Error bounds on the C5–C6 spin correlation in borepin

Borepin, C₆H₇B, is the planar ring BH–CH–CH–CH–CH–CH–CH, numbered 1 to 7 in that order. The ring atoms lie on a circle in the yz plane, with z pointing from its centre to B1 and numbers increasing from +z towards +y, and outside bonds are radial. Its bonds, and their symmetric copies, are B1–C2 = 1.53, C2–C3 = 1.38, C3–C4 = 1.42, C4–C5 = 1.38, B–H = 1.19 and C–H = 1.09 Å. Ĥ is the Coulomb Hamiltonian of 6 π electrons (42 more are frozen) in 7 orbitals: π₁² π₂² π₃² of Hartree–Fock (RHF) in cc-pVDZ, and the 4 virtual π combinations closest to the STO-3G space. Its rounded integrals define a finite-basis problem, not the continuum one. Energies are in mEh, with totals counted from E(RHF) = −255.954 Eh. The Fock levels are π₁ −479 (25% each on C4 and C5), π₂ −373 (28% each on C3 and C6), π₃ −315, π₄ 151 (25% each on C2 and C7), π₅ 170 (42% on B1), π₆ 417 (25% each on C4 and C5) and π₇ 442 (41% on B1). Percentages are uncertified weights of orbitals on atoms and, below, of vectors in excitations i → a of the RHF determinant (only the largest are listed).

ψ is the lowest of 254 ¹A₁ states (in C₂v), and A is the C5–C6 spin correlation, the scalar product of the π spins on the two atoms, averaged over its C₂v images. Operators are projected on these states. Atomic orbitals are the valence STO-3G functions, projected on the active orbitals and Löwdin-orthogonalized. Enclose ⟨A⟩ in ψ from the means E, a and standard deviations σ, Δ of Ĥ, A in trial states φ: configuration interaction truncated by excitation rank. A sharp floor under the second level may be used. Bounds are rounded outwards. Widths are taken from the printed bounds; other table entries, intermediate steps and diagnostics use unrounded values.

As an exception, ratios quoted in the text come from the printed numbers. Bounds on sin θ and the margin after ± are rounded up, and the worst-case cos θ down.

On the ¹A₁ states, verified factorizations give A₋ = −0.75 ≤ A ≤ A₊ = 0.25. The determinant's Δ² = 0.214² is 17% π₁ π₂ → π₅ π₆, 12% π₂ → π₄ and 8.9% π₃ → π₅, and its σ² = 233² is 13% π₂ π₃ → π₄ π₅, 12% π₁ π₃ → π₄ π₆ and 7.9% π₃² → π₄². The second ¹A₁ level (46% π₃ → π₅), rounded down, is β = 154. A verified Cholesky factorization of Ĥ − β plus a rank-one term proves that only ψ lies below it (this step needs the whole matrix, and is not timed below).

Write ψ = φ cos θ + χ sin θ, with χ ⊥ φ. Any admixture of levels above β adds to the spread of φ's energy, so (Temple, Eckart) tan θ ≤ σ/(β − E), which for CISD is 77.28/(154 + 68.4): at worst, sin θ = 0.3283 and cos θ = 0.9445. If B ⪰ 0 has mean b in φ, Cauchy–Schwarz gives ⟨B⟩ ≥ ⟨ψ|B|φ⟩²/b ≥ (b cos θ − Δ sin θ)²/b for a positive bracket (Weinhold). Here a = −0.128 and Δ = 0.2598. For B = A + 0.75 the bracket is 0.622×0.9445 − 0.2598×0.3283 = 0.502, so ⟨A⟩ ≥ −0.75 + 0.502²/0.622 ≈ −0.35. For B = 0.25 − A the bracket is 0.378×0.9445 − 0.2598×0.3283 = 0.272, so ⟨A⟩ ≤ 0.25 − 0.272²/0.378 ≈ 0.06. Without Δ, the bound a ± (A₊ − A₋) sin θ = −0.128 ± 0.329 is 1.6 times as wide.

The same steps for each trial state, with the milliseconds taken to find it, give:
φ | dimension | ms | E | σ | a | Δ | sin θ ≤ | lower | upper
RHF | 1 | <0.1 | 0.0 | 233 | −0.089 | 0.214 | 0.835 | −0.70 | A₊
CISD | 49 | 0.2 | −68.4 | 77.3 | −0.128 | 0.260 | 0.329 | −0.35 | 0.06
CISDT | 131 | 0.4 | −69.2 | 71.7 | −0.127 | 0.262 | 0.306 | −0.33 | 0.05
CISDTQ | 218 | 1 | −72.8 | 11.4 | −0.131 | 0.269 | 0.0502 | −0.160 | −0.104
CISDTQ5 | 248 | 1 | −72.8 | 10.1 | −0.131 | 0.269 | 0.0445 | −0.157 | −0.107

The RHF value, −0.0894, is first excluded by CISDTQ, and CISDTQ5 proves that correlation in this space lowers ⟨A⟩ by 0.017 to 0.068. ⟨A⟩ is negative, as CISDTQ is the first to prove. The width at CISDTQ5 is 119% of 0.0421, the distance from RHF's −0.0894 to the uncertified true −0.1315.

Diagonalization (uncertified) gives E₀ = −72.85 and ⟨A⟩ = −0.1315, and locates the slack. For some of the trial states, the table compares the bound on sin θ that an exact E₀ would allow with the true value, and then shows what the error χ is made of and how much it changes ⟨A⟩:
φ | E − E₀ | Eckart's √((E − E₀)/(β − E₀)) | true sin θ | χ | unsigned cosine of χ and (A − a)φ | linear term, sin 2θ ⟨χ, Aφ⟩ | ⟨A⟩ − a
CISD | 4.5 | 0.15 | 0.063 | 66% quadruples | 0.11 | −0.0037 | −0.0038
CISDT | 3.6 | 0.13 | 0.055 | 88% quadruples | 0.16 | −0.0047 | −0.0049
CISDTQ | 0.058 | 0.016 | 0.0052 | 67% 6-fold excitations | 0.00082 | 2.3×10⁻⁶ | 5.4×10⁻⁶
CISDTQ5 | 0.043 | 0.014 | 0.0043 | 97% 6-fold excitations | 0.035 | −8.1×10⁻⁵ | −8.1×10⁻⁵

At CISDT, the bound on sin θ is 5.6 times the truth: it allows for an error only 227 above E₀, while the root-mean-square excitation is 1310. For CISDT, (A − a)φ is 67% doubles and χ mainly quadruples, and taking the two as parallel overstates the linear term 6.2-fold.

With CISDTQ5's sin θ ≤ 0.0445, the same quantity at some other places (* averaged over equivalent places) is bounded too:
place | range | RHF | a | Δ | lower | upper
B1–C2* | [−0.5, 0.25] | −0.074 | −0.074 | 0.174 | −0.091 | −0.058
C2–C3* | [−0.75, 0.25] | −0.244 | −0.345 | 0.280 | −0.370 | −0.318
C4–C5 | [−0.75, 0.25] | −0.237 | −0.339 | 0.389 | −0.374 | −0.304
B1–C3* | [−0.5, 0.25] | −0.024 | −0.027 | 0.147 | −0.041 | −0.013
B1–C4* | [−0.5, 0.25] | −0.012 | −0.011 | 0.0956 | −0.021 | −0.002
C2–C4* | [−0.75, 0.25] | −0.001 | 0.040 | 0.173 | 0.022 | 0.055
C2–C5* | [−0.75, 0.25] | −0.035 | −0.076 | 0.229 | −0.098 | −0.055

This proves the order {C4–C5, C2–C3} < C5–C6 < {C2–C5, B1–C2} < {B1–C3, B1–C4} < C2–C4.